Choosing moments to bound the energy of coumarin in the Pariser–Parr–Pople model

The molecule is C₉H₆O₂, with the SMILES O=C1C=CC2=CC=CC=C2O1. Its 11 heavy atoms, numbered in that order, have one π orbital each, and the 12 bonds are 1–2–…–11, 2–11 and 5–10. The Hamiltonian is H = −t Σ hᵢⱼ + Σ εᵢnᵢ + U Σ nᵢ↑nᵢ↓ + Σ Vᵢⱼ(nᵢ − zᵢ)(nⱼ − zⱼ), where hᵢⱼ = Σσ (c†ᵢσ cⱼσ + h.c.) hops along a bond. Here t = 2.4 eV and U = 11.26 eV. The site energy εᵢ is −4 eV on oxygen 1, −12 eV on oxygen 11, and 0 elsewhere. The core charge zᵢ is 2 on atom 11, and 1 elsewhere. The geometry is idealized as flat, with bonds of 1.4 Å, regular rings and radial bonds from the rings. The last sum has each pair of atoms once. At r Å apart, Vᵢⱼ is Ohno's form U/√(1 + (Ur/14.4)²) rounded to 0.01 eV, which at the shortest distances gives 7.59 eV at 1.40 Å, 5.25 eV at 2.425 Å and 4.68 eV at 2.80 Å.

E₀ is the lowest energy of this finite lattice model with 12 π electrons. Which of nine families of constraints raise a lower bound on it most cheaply?

Bounds are rounded outwards (lower ones down, upper ones up), and in the table of candidates, shares between 1.5% and 2% are rounded down. Unless stated otherwise, gaps and percentages come from the printed numbers.

The Hückel levels are −12.966, −5.264, −5.010, −3.451, −2.271, −2.017, 0.740, 2.484, 2.651, 3.847 and 5.257 eV, so 12 free electrons close a shell below a gap of 2.757 eV, at a total of −61.96 eV. With the interaction, the best determinant found gives E₀ ≤ −40.902 eV, and a Lanczos vector of spin 0 over 213,444 determinants gives E₀ ≤ −42.171 eV. Their difference, 1.269 eV, serves as the correlation energy.

A ground state makes the matrix ⟨A†B⟩ positive semidefinite for A, B in any list of operators, and has ⟨A†(Σnᵢ − 12)⟩ = 0, so the least ⟨H⟩ under these conditions is a lower bound. The first list has 1, cᵢσ, nᵢ, nᵢ↑nᵢ↓, cᵢ↑cᵢ↓, the spins Sᵢ and their adjoints. Averaging over spin rotations leaves 407 unknown moments, and the bound is −50.119 eV. No state has the optimal moments found. They make atom 7 empty, single and double with probabilities p₀ = 0.0003, p₁ = 0.9997 and p₂ = 0.0000, for which Cauchy–Schwarz limits √(⟨h₆₇⟩² + ⟨h₇₈⟩²) to √(8p₁)(√p₀ + √p₂) = 0.05, yet they have √(1.390² + 1.267²) = 1.88.

At atom 2 the equations of motion are
  [c₂↑, H] = −2.4c₁↑ − 2.4c₃↑ − 2.4c₁₁↑ + 11.26n₂↓c₂↑ + φc₂↑,
  [n₂↓c₂↑, H] = 11.26n₂↓c₂↑ + φn₂↓c₂↑ − 2.4(n₂↓c₁↑ − S⁻₂c₁↓ + c†₁↓c₂↑c₂↓) − 2.4(n₂↓c₃↑ − S⁻₂c₃↓ + c†₃↓c₂↑c₂↓) − 2.4(n₂↓c₁₁↑ − S⁻₂c₁₁↓ + c†₁₁↓c₂↑c₂↓),
where φ = 7.59(n₁ − 1) + 7.59(n₃ − 1) + 7.59(n₁₁ − 2) + 5.25(n₄ − 1) + … is the potential of the other atoms.
They suggest some of these nine candidates, each taken together with adjoints, spin-rotated images and i ↔ j:
- Hubbard operators: nᵢ↓cᵢ↑ on the 11 atoms
- bond hops: c†ᵢσ cⱼσ′ on the 12 bonds
- bond pairs: cᵢσ cⱼσ′ on the 12 bonds
- spin-dressed electrons: Sᶻᵢcⱼ↑ + S⁻ᵢcⱼ↓ on the 12 bonds
- pair-dressed holes: c†ⱼ↓cᵢ↑cᵢ↓ on the 12 bonds
- exchange operators: Sᵢ·Sⱼ on the 12 bonds
- spin twists: Sᵢ×Sⱼ on the 12 bonds
- two-site density matrices: ρ ⪰ 0 on the 12 bonds
- three-site density matrices: ρ ⪰ 0 on the 16 connected triples

Each round tries every candidate left. The table gives the share of the remaining gap that it closes, and in brackets the moments that it adds. Of those that close at least 2% and a third of the round's largest share, the best per added moment is kept. A row ends when its family is kept, and too large means over 3500 moments. Nothing tried in round 6 reaches 2%, so we stop there. Figures for sets whose bounds aren't printed use unrounded values.

candidate | round 1 | round 2 | round 3 | round 4 | round 5 | round 6
Hubbard operators | 45% (165)
bond hops | 78% (596) | 66% (572)
bond pairs | 21% (264) | 1% (240) | 4% (208) | 1% (176) | 1% (176) | 1.8% (176)
spin-dressed electrons | 0% (500) | 3% (680) | 12% (632) | 24% (504) | 19% (504)
pair-dressed holes | 24% (472) | 1% (664) | 13% (632) | 6% (504) | 5% (504) | too large
exchange operators | 0% (282) | 0% (282) | 1% (414) | 1% (302) | 1% (302) | 1% (302)
spin twists | 0% (66) | 0% (66) | 1% (198) | 11% (150)
two-site density matrices | 16% (36) | 3% (0) | 2% (0) | 0% (0) | 0% (0) | 0% (0)
three-site density matrices | 50% (1172) | 33% (1088) | 24% (944)

round | added | moments | largest block | seconds for the kept set | E₀ ≥ | gap/correlation energy
1 | Hubbard operators | 572 | 22 | 0.3 | −46.568 | 346%
2 | bond hops | 1144 | 46 | 1.9 | −43.683 | 119%
3 | three-site density matrices | 2088 | 46 | 8.6 | −43.320 | 91%
4 | spin twists | 2238 | 47 | 9.1 | −43.191 | 80%
5 | spin-dressed electrons | 2742 | 47 | 12 | −43.000 | 65%

The pair-dressed holes work together with the bond hops: they raise the bound by 0.035 eV in round 2, but by 0.193 eV in round 3. Once the bond hops are in, the gain from three-site density matrices falls from 1.454 eV to 0.363 eV. Leaving one family out of the final set multiplies its gap by 1.09 (Hubbard operators), 3.0 (bond hops), 1.61 (three-site density matrices), 1.05 (spin twists) and 1.23 (spin-dressed electrons).

Here are some uncertified moments of the optima found, beside the trial state's. Some spin correlations are left out.

moment | round 1 | round 2 | round 5 | trial state
⟨n₁⟩ | 1.583 | 1.560 | 1.567 | 1.575
⟨n₂⟩ | 0.803 | 0.798 | 0.781 | 0.742
⟨n₃⟩ | 0.990 | 1.000 | 1.002 | 1.007
⟨n₄⟩ | 0.956 | 0.964 | 0.958 | 0.944
⟨n₅⟩ | 1.031 | 1.033 | 1.036 | 1.045
⟨n₆⟩ | 0.978 | 0.983 | 0.977 | 0.973
⟨n₇⟩ | 0.997 | 0.995 | 1.003 | 1.004
⟨n₁↑n₁↓⟩ | 0.595 | 0.574 | 0.584 | 0.594
⟨n₂↑n₂↓⟩ | 0.154 | 0.138 | 0.134 | 0.117
⟨n₃↑n₃↓⟩ | 0.181 | 0.172 | 0.187 | 0.193
⟨n₄↑n₄↓⟩ | 0.170 | 0.163 | 0.169 | 0.164
⟨n₅↑n₅↓⟩ | 0.245 | 0.222 | 0.235 | 0.239
⟨n₆↑n₆↓⟩ | 0.183 | 0.170 | 0.176 | 0.186
⟨n₇↑n₇↓⟩ | 0.206 | 0.180 | 0.190 | 0.204
⟨h₁₂⟩ | 1.302 | 1.346 | 1.347 | 1.380
⟨h₂₃⟩ | 0.965 | 0.906 | 0.862 | 0.799
⟨h₂,₁₁⟩ | 0.945 | 0.937 | 0.946 | 0.927
⟨h₃₄⟩ | 1.515 | 1.484 | 1.533 | 1.600
⟨h₄₅⟩ | 0.983 | 0.978 | 0.926 | 0.825
⟨h₅₆⟩ | 1.147 | 1.144 | 1.131 | 1.134
⟨h₅,₁₀⟩ | 1.101 | 1.096 | 1.134 | 1.144
⟨S₁·S₂⟩ | – | – | −0.200 | −0.213
⟨S₂·S₃⟩ | – | – | −0.094 | −0.076
⟨S₂·S₁₁⟩ | – | – | −0.097 | −0.088
⟨S₃·S₄⟩ | – | – | −0.340 | −0.355
⟨S₄·S₅⟩ | – | – | −0.124 | −0.091
⟨S₅·S₆⟩ | – | – | −0.180 | −0.173

With the multipliers checked in interval arithmetic, the families kept give −43.000 ≤ E₀ ≤ −42.171 eV.